Band minimum with Rashba spin–orbit coupling and a Zeeman term, in a rectangular lattice with plane group pg

A spin-½ particle in the infinite plane has H = p² + p₁σy − p₂σx + 0.2 σz + V, where p₁ and p₂ are the components of −i∇ along ∇x and across it (on the side of ∇y), and

V = C₁ − 1.5 C₂ − 0.6 C₃
C₁ = sin x sin y
C₂ = sin x cos y
C₃ = sin 2x sin y

The coordinates are the phases bᵢ·r of the cell's reciprocal basis, so ∇² = ∂x² + 1.5∂y², with energies in units of ħ²b₁²/2m. Reciprocal vectors G = (h, j) have integer entries, and |G|² = h² + 1.5j². Bound its least energy E₁ over all Bloch vectors. Γ is the point k = 0.

Bounds are rounded outwards (lower ones down, upper ones up), and squared distances are rounded up. Percentages come from the printed numbers.

Term by term V ≥ −(1×1 + 1.5×1 + 0.6×1) = −3.1, and subdividing the cell proves V ≥ v = −1.94. First bound E₀, the least energy of p² + V, whose eigenfunction is positive and so fully symmetric.

function | t = p² | mean square
f₁ = 1 | 0 | 1
f₂ = sin x sin y | 2.5 | 1/4
f₃ = sin x cos y | 2.5 | 1/4
f₄ = cos 2x | 4 | 1/2
f₅ = sin 2x sin y | 5.5 | 1/4
f₆ = cos 2y | 6 | 1/2
f₇ = sin 2y | 6 | 1/2
f₈ = cos x sin 2y | 7 | 1/4
f₉ = cos 2x cos 2y | 10 | 1/4
f₁₀ = cos 2x sin 2y | 10 | 1/4
f₁₁ = cos 3x sin 2y | 15 | 1/4

C₁f₁ = f₂
C₂f₁ = f₃
C₃f₁ = f₅
Vf₁ = f₂ − 1.5 f₃ − 0.6 f₅
C₁f₃ = (1/4) f₇ − (1/4) f₁₀
C₂f₃ = (1/4) f₁ − (1/4) f₄ + (1/4) f₆ − (1/4) f₉
C₃f₃ = (1/4) f₈ − (1/4) f₁₁
Vf₃ = −0.375 f₁ + 0.375 f₄ − 0.375 f₆ + 0.25 f₇ − 0.15 f₈ + 0.375 f₉ − 0.25 f₁₀ + 0.15 f₁₁

Orthogonal to f₁ and f₃, p² + V ≥ t + v ≥ 1 − 1.94 = −0.94. So E = −0.941 is a lower bound if the Schur complement of p² + V − E on f₁ and f₃ is nonnegative. Each other function lowers that by at most the product of its couplings over t + v − E, which leaves [[a, b], [b, c]], with
a = 0.941 − 0.25/1.501 − 0.09/4.501 ≥ 0.7544
c = 0.86025 − 0.0703125/3.001 − 0.1015625/5.001 − 0.005625/6.001 − (13/256)/9.001 − 0.005625/14.001 ≥ 0.8095
b = −0.375
As a > 0 and ac ≥ b², E₀ ≥ −0.941. From above, f₁ + u f₃ has energy (−0.75 u + 0.625 u²)/(1 + 0.25 u²), and u = 0.55 gives E₀ ≤ −0.207. More functions give −0.3266 ≤ E₀ ≤ −0.3265.

Without V the least energy is min [p² − √(p² + 0.04)] = −0.29, so E₁ ≥ −2.230. Multiplying the minimizing spinor plane wave by that eigenfunction gives E₁ ≤ E₀ − 0.29 ≤ −0.616. Completing squares, H = (p₁ + 0.5σy)² + (p₂ − 0.5σx)² − 0.5 + 0.2σz + V. A gauge field, even a matrix one, can't bring the kinetic energy below that of the spinor's modulus, so this diamagnetic inequality gives E₁ ≥ E₀ − 0.5 − 0.2 ≥ −1.027. Or give a share s of p² to the spin terms and the rest to V, and add the two parts' least energies. These rows include the best of s = 0.1, 0.2, …, 0.9:

s | spin part ≥ | lattice part ≥ | E₁ ≥
0.3 | −0.846 | −0.447 | −1.293
0.5 | −0.520 | −0.584 | −1.104
0.7 | −0.386 | −0.812 | −1.198

V's symmetries, with the spin turned to match and time reversed for each reflection, leave 1/2 of the zone, a quadrilateral with corners X = (1/2, 0), X′ = (−1/2, 0), S = (1/2, 1/2) and S′ = (−1/2, 1/2). Keep 142 spinor waves, and use H ≥ p² − |p| − 2.14 on the rest, with |p| ≥ |G| − max |k|, in a Schur complement at energy 0.7, to get a lower matrix. Cut the domain into cells, and let μ be the lower matrix's least eigenvalue at k, which is at most the lowest band there. For any point c, μ − |k − c|² is concave in k, so its least value at the corners bounds the whole cell. With rounded entries, eight triangles give E₁ ≥ −0.793:

corners | μ there | c | squared distance to c | least difference
(0, 0), X′, (0, 1/4) | −0.656, −0.718, −0.691 | (−0.27, 0.12) | 0.095, 0.075, 0.099 | −0.793
(0, 1/4), X′, (−1/2, 1/4) | −0.691, −0.718, −0.708 | (−0.27, 0.12) | 0.099, 0.075, 0.079 | −0.793
(0, 1/4), (−1/2, 1/4), S′ | −0.691, −0.708, −0.676 | (−0.27, 0.33) | 0.083, 0.063, 0.097 | −0.774
(0, 1/4), (0, 1/2), S′ | −0.691, −0.706, −0.676 | (−0.22, 0.4) | 0.083, 0.064, 0.094 | −0.774
(0, 1/4), S, (0, 1/2) | −0.691, −0.676, −0.706 | (0.22, 0.4) | 0.083, 0.094, 0.064 | −0.774
X, (0, 0), (0, 1/4) | −0.718, −0.656, −0.691 | (0.27, 0.12) | 0.075, 0.095, 0.099 | −0.793
X, (1/2, 1/4), (0, 1/4) | −0.718, −0.708, −0.691 | (0.27, 0.12) | 0.075, 0.079, 0.099 | −0.793
(1/2, 1/4), S, (0, 1/4) | −0.708, −0.676, −0.691 | (0.27, 0.33) | 0.063, 0.097, 0.083 | −0.774

Ritz's value at (31/64, 0), found by the bisection below, gives E₁ ≤ −0.717387. The slack is the distance to the best upper bound, as a share of E₀ − E₁ ≈ 0.391. Now bisect the worst cell repeatedly, each half keeping its parent's bound if that is better. Here the corner values and distances aren't rounded.

method | E₁ ≥ | slack | time
diamagnetic | −1.027 | 79% | –
sharing, s = 0.5 | −1.104 | 99% | –
two triangles | −1.042 | 83% | 47 ms
eight triangles | −0.791 | 19% | 0.3 s
30 triangles | −0.729 | 3.0% | 1.0 s
120 triangles | −0.717413 | 0.0066% | 3.8 s

So −0.717413 ≤ E₁ ≤ −0.717387. At Γ the band is at least −0.656, so the minimum isn't there. The spin terms gain between 1.34 and 1.35 times what they do without V. At other couplings:

spin–orbit terms times | E₀ − E₁ | without V | a near-best k
0.5 | [0.225, 0.226] | 0.200 | (0, 0)
1 | [0.390, 0.391] | 0.290 | (0.48, 0)
1.5 | [0.821, 0.822] | 0.580 | (0, 0.17)